Proving Temple's hypothesis for ¹A′, ³A′ and ³A″ in BeH₂⁴⁺ (isosceles triangle with apex angle 120°, R = 0.8 bohr)

Two electrons move in the continuum around fixed nuclei: Be and H(2) are each a distance R from H(1), at an angle of 120°, where R = 0.8. In atomic units Ĥ = h₁ + h₂ + 1/r₁₂, with h = −∇²/2 − 4/r_Be − 1/r_H(1) − 1/r_H(2). Energies omit the nuclear repulsion, 1/0.8 + 4/0.8 + 4/1.3856 ≈ 9.137. The point group is Cs, with Be at (0.35, 0, 0), H(1) at (−0.40, −0.26, 0) and H(2) at (−1.01, 0.26, 0). In each of the sectors ¹A′ (totally symmetric), ³A′ and ³A″ (transforming like z), the levels are E₀ ≤ E₁ ≤ …, with each multiplet counted once. How much repulsion must a bound on E₁ keep for Temple's inequality to bound E₀?

Bounds are rounded outwards (lower ones and ρ down, upper ones up). Gaps and widths come from the printed numbers, and the gaps are rounded up.

For a normalized ψ of K symmetrized correlated Gaussians, λ = ⟨Ĥ⟩ is an upper bound and r = (Ĥ − λ)ψ is the residual. If λ < ρ ≤ E₁, then (Ĥ − E₀)(Ĥ − ρ) ≥ 0, which gives Temple's E₀ ≥ λ − ‖r‖²/(ρ − λ). Even with half its kinetic energy, h is certified to stay above −18.8. So with T the electrons' kinetic energy and any s > 0, Ĥ + c ≥ (T + s)/2 for c = 37.6 + s/2. Dividing the product by Ĥ + c discounts the residual's short wavelengths, and gives the weighted bound E₀ ≥ λ − μ(ρ + c)/(ρ − λ) for a certified μ ≥ 2⟨r|(T + s)⁻¹|r⟩. Both norms are rounded up far enough to cover the rounding of λ.

The states of h below −1.44 are counted by the eigenvalues above 1 of its Birman–Schwinger kernel. Expanding that in 1518 Sturmians, with a bound on the rest, shows that eigenvalue number 15 is at most 0.937, so there are only 14: 10×a′ + 4×a″. Gaussian orbitals |i⟩ approximate those, and 11×a′ + 4×a″ more, marked °, allow for correlation. Bounds on their residuals prove h ≥ Σ eᵢ|i⟩⟨i| − 1.44(1 − P), where P projects on all 29. These are the main ones used below, with their radius about the centre of charge, their mean inverse distance from each kind of centre (which shows where they sit) and their e:

orbital | √⟨r²⟩ | ⟨1/r_Be⟩ | ⟨1/r_H(1)⟩ | ⟨1/r_H(2)⟩ | e
1a′ | 0.538 | 3.98 | 1.31 | 0.74 | −10.005
2a′ | 0.968 | 1.23 | 1.78 | 1.39 | −4.683
3a′ | 1.16 | 1.12 | 1.02 | 0.79 | −3.594
1a″ | 1.17 | 1.13 | 0.95 | 0.70 | −3.515
4a′ | 1.5 | 1.10 | 0.70 | 0.51 | −3.126
5a′ | 1.7 | 0.81 | 0.83 | 1.08 | −2.343
2a″ | 1.9 | 0.65 | 0.66 | 0.67 | −2.008
7a′ | 2.2 | 0.60 | 0.68 | 0.60 | −1.993
3a″ | 2.1 | 0.59 | 0.58 | 0.51 | −1.836
9a′ | 2.6 | 0.55 | 0.52 | 0.44 | −1.721
4a″ | 2.6 | 0.55 | 0.50 | 0.41 | −1.698
11a′° | 2.0 | 0.78 | 1.00 | 0.98 | −1.093
12a′° | 2.1 | 0.81 | 0.74 | 0.66 | −0.852
5a″° | 2.1 | 0.96 | 0.63 | 0.50 | −0.734
14a′° | 1.9 | 0.78 | 1.19 | 1.22 | −0.546
6a″° | 1.7 | 1.01 | 1.20 | 0.85 | −0.490
19a′° | 0.85 | 2.92 | 1.55 | 0.96 | 3.642

Without repulsion a configuration has its bare energy, the sum of its e. A state with an electron outside P is only known to lie above −10.005 − 1.44 = −11.445, a ceiling on every bound from these orbitals. Bazley's projection restores part of the repulsion: by Cauchy–Schwarz, 1/r₁₂ is at least the operator that is (Q r₁₂ Q)⁻¹ on a set Q of configurations and 0 elsewhere, so that replacement lowers every level. A bound is set either by an eigenvalue of the matrix inside Q or by something left outside. Q starts from the lowest two configurations. Each later step adds the lowest one outside if that holds the bound down, and otherwise the one that gains most at that step. The first few give a certificate: with their bare energies D on a diagonal and a rounded matrix M ≥ Q r₁₂ Q, completing squares in D + M⁻¹ − x leaves as many negative ones as there are eigenvalues below x. That is done with the exact M⁻¹ and shown rounded, without terms under 0.0005, and rounding M and x can leave it a little below the table's row for the same configurations. The conclusions use each table's last row, and not these short certificates. Each table also shows how far below λ the two bounds on E₀ fall with that ρ, rounded up.

¹A′ has 21·22/2 (a′⊗a′) + 8·9/2 (a″⊗a″) = 267 configurations. With K = 256 (47 s), λ = −17.6776389, ‖r‖² = 0.990, s = 10, c = 42.6 and μ = 1.82×10⁻⁶.

added to Q | its bare energy | ρ set by | ρ | ρ − λ | Temple gap | weighted gap
nothing |  | 1a′ 2a′ | −14.688 | 2.9896389 | 0.332 | 0.0000170
(1a′)² | −10.005 − 10.005 = −20.010 | 1a′ 2a′ | −14.688 | 2.9896389 | 0.332 | 0.0000170
1a′ 2a′ | −10.005 − 4.683 = −14.688 | Q's matrix | −13.746 | 3.9316389 | 0.252 | 0.0000134
1a′ 5a′ | −10.005 − 2.343 = −12.348 | Q's matrix | −13.715 | 3.9626389 | 0.250 | 0.0000133
1a′ 11a′° | −10.005 − 1.093 = −11.098 | Q's matrix | −13.694 | 3.9836389 | 0.249 | 0.0000133
1a′ 19a′° | −10.005 + 3.642 = −6.363 | Q's matrix | −13.673 | 4.0046389 | 0.248 | 0.0000132
1a′ 7a′ | −10.005 − 1.993 = −11.998 | Q's matrix | −13.657 | 4.0206389 | 0.247 | 0.0000132
all 267 |  | Q's matrix | −13.576 | 4.1016389 | 0.242 | 0.0000129

Dropping the repulsion already gives ρ > λ. For the first three, with x = −13.716:

rows of M | rows of M⁻¹, to four decimals | diagonal of D + M⁻¹ − x
0.550  −0.114  −0.043 | 1.8690  0.2149  0.0802 | −4.4250
−0.114  1.095  −0.278 | 0.2149  0.9764  0.1607 | 0.0044
−0.043  −0.278  1.747 | 0.0802  0.1607  0.6000 | 1.9680

The quadratic form is about −4.425(v₁ − 0.049v₂ − 0.018v₃)² + 1.969(v₃ + 0.084v₂)² + 0.0011v₂². Outside Q nothing is below 1a′ 3a′ at −13.599, so E₁ ≥ −13.716, against the table's −13.715.

³A′ has 21·20/2 (a′⊗a′) + 8·7/2 (a″⊗a″) = 238 configurations. With K = 256 (44 s), λ = −13.739300, ‖r‖² = 1.11, s = 10, c = 42.6 and μ = 1.39×10⁻⁵.

added to Q | its bare energy | ρ set by | ρ | ρ − λ | Temple gap | weighted gap
nothing |  | 1a′ 3a′ | −13.599 | 0.140300 | 7.92 | 0.002874
1a′ 2a′ | −10.005 − 4.683 = −14.688 | 1a′ 3a′ | −13.599 | 0.140300 | 7.92 | 0.002874
1a′ 3a′ | −10.005 − 3.594 = −13.599 | 1a′ 4a′ | −13.131 | 0.608300 | 1.83 | 0.000674
1a′ 4a′ | −10.005 − 3.126 = −13.131 | Q's matrix | −12.763 | 0.976300 | 1.14 | 0.000425
1a′ 9a′ | −10.005 − 1.721 = −11.726 | Q's matrix | −12.744 | 0.995300 | 1.12 | 0.000417
1a′ 12a′° | −10.005 − 0.852 = −10.857 | Q's matrix | −12.733 | 1.006300 | 1.11 | 0.000413
1a′ 14a′° | −10.005 − 0.546 = −10.551 | Q's matrix | −12.725 | 1.014300 | 1.10 | 0.000410
all 238 |  | Q's matrix | −12.664 | 1.075300 | 1.04 | 0.000387

Dropping the repulsion already gives ρ > λ. For the first three, with x = −12.764:

rows of M | rows of M⁻¹, to four decimals | diagonal of D + M⁻¹ − x
1.184  −0.042  −0.088 | 0.8496  0.0290  0.0542 | −1.0744
−0.042  1.199  0.017 | 0.0290  0.8352  −0.0085 | 0.0002
−0.088  0.017  1.371 | 0.0542  −0.0085  0.7330 | 0.3660

The quadratic form is about −1.074(v₁ − 0.027v₂ − 0.050v₃)² + 0.369(v₃ − 0.019v₂)² + 0.0008v₂². Outside Q nothing is below 1a′ 5a′ at −12.348, so E₁ ≥ −12.764, against the table's −12.763.

³A″ has 21·8 (a′⊗a″) = 168 configurations. With K = 256 (69 s), λ = −12.573599, ‖r‖² = 1.23, s = 10, c = 42.6 and μ = 2.15×10⁻⁵.

added to Q | its bare energy | ρ set by | ρ | ρ − λ | Temple gap | weighted gap
nothing |  | 1a′ 2a″ | −12.013 | 0.560599 | 2.20 | 0.001174
1a′ 1a″ | −10.005 − 3.515 = −13.520 | 1a′ 2a″ | −12.013 | 0.560599 | 2.20 | 0.001174
1a′ 2a″ | −10.005 − 2.008 = −12.013 | 1a′ 3a″ | −11.841 | 0.732599 | 1.68 | 0.000903
1a′ 3a″ | −10.005 − 1.836 = −11.841 | 1a′ 4a″ | −11.703 | 0.870599 | 1.42 | 0.000764
1a′ 4a″ | −10.005 − 1.698 = −11.703 | Q's matrix | −11.478 | 1.095599 | 1.13 | 0.000611
1a′ 5a″° | −10.005 − 0.734 = −10.739 | Q's matrix | −11.461 | 1.112599 | 1.11 | 0.000602
1a′ 6a″° | −10.005 − 0.490 = −10.495 | ceiling | −11.445 | 1.128599 | 1.09 | 0.000594

Dropping the repulsion already gives ρ > λ. For the first three, with x = −11.479:

rows of M | rows of M⁻¹, to four decimals | diagonal of D + M⁻¹ − x
1.193  −0.163  0.008 | 0.8482  0.0726  −0.0029 | −1.1928
−0.163  1.905  −0.014 | 0.0726  0.5312  0.0034 | −0.0028
0.008  −0.014  1.994 | −0.0029  0.0034  0.5015 | 0.1395

The quadratic form is about −1.193(v₁ − 0.061v₂ + 0.002v₃)² + 0.140(v₃ + 0.023v₂)² + 0.0015v₂². Outside Q nothing is below 1a′ 4a″ at −11.703, so E₁ ≥ −11.703.

Below, E₀ is enclosed by λ and the smallest gap. Separate Ritz calculations bound E₁ from above. The width of E₀'s enclosure is given relative to the ionization energy (the ion's ground energy, from a separate trial function, less this level's upper bound: −10.004 + 17.677 = 7.673 for ¹A′, −10.004 + 13.739 = 3.735 for ³A′, −10.004 + 12.573 = 2.569 for ³A″).

sector | leading configurations of E₀ → E₁ (uncertified) | E₀ | width | E₁ | E₁ − E₀
¹A′ | (1a′)² (98%) → 1a′ 2a′ (95%) | [−17.6776518, −17.6776389] | 0.00017% | [−13.576, −13.529] | [4.101, 4.149]
³A′ | 1a′ 2a′ (98%) → 1a′ 3a′ (97%) | [−13.739687, −13.739300] | 0.010% | [−12.664, −12.653] | [1.075, 1.087]
³A″ | 1a′ 1a″ (97%) → not identified | [−12.574193, −12.573599] | 0.023% | [−11.445, −11.392] | [1.128, 1.183]

The second Ritz value of ψ's Gaussians, −13.523 in ¹A′ and −12.554 in ³A′, is above E₁ and would be a false ρ. The lowest triplet is ³A′, as the same methods give ³A″ ≥ −12.574193.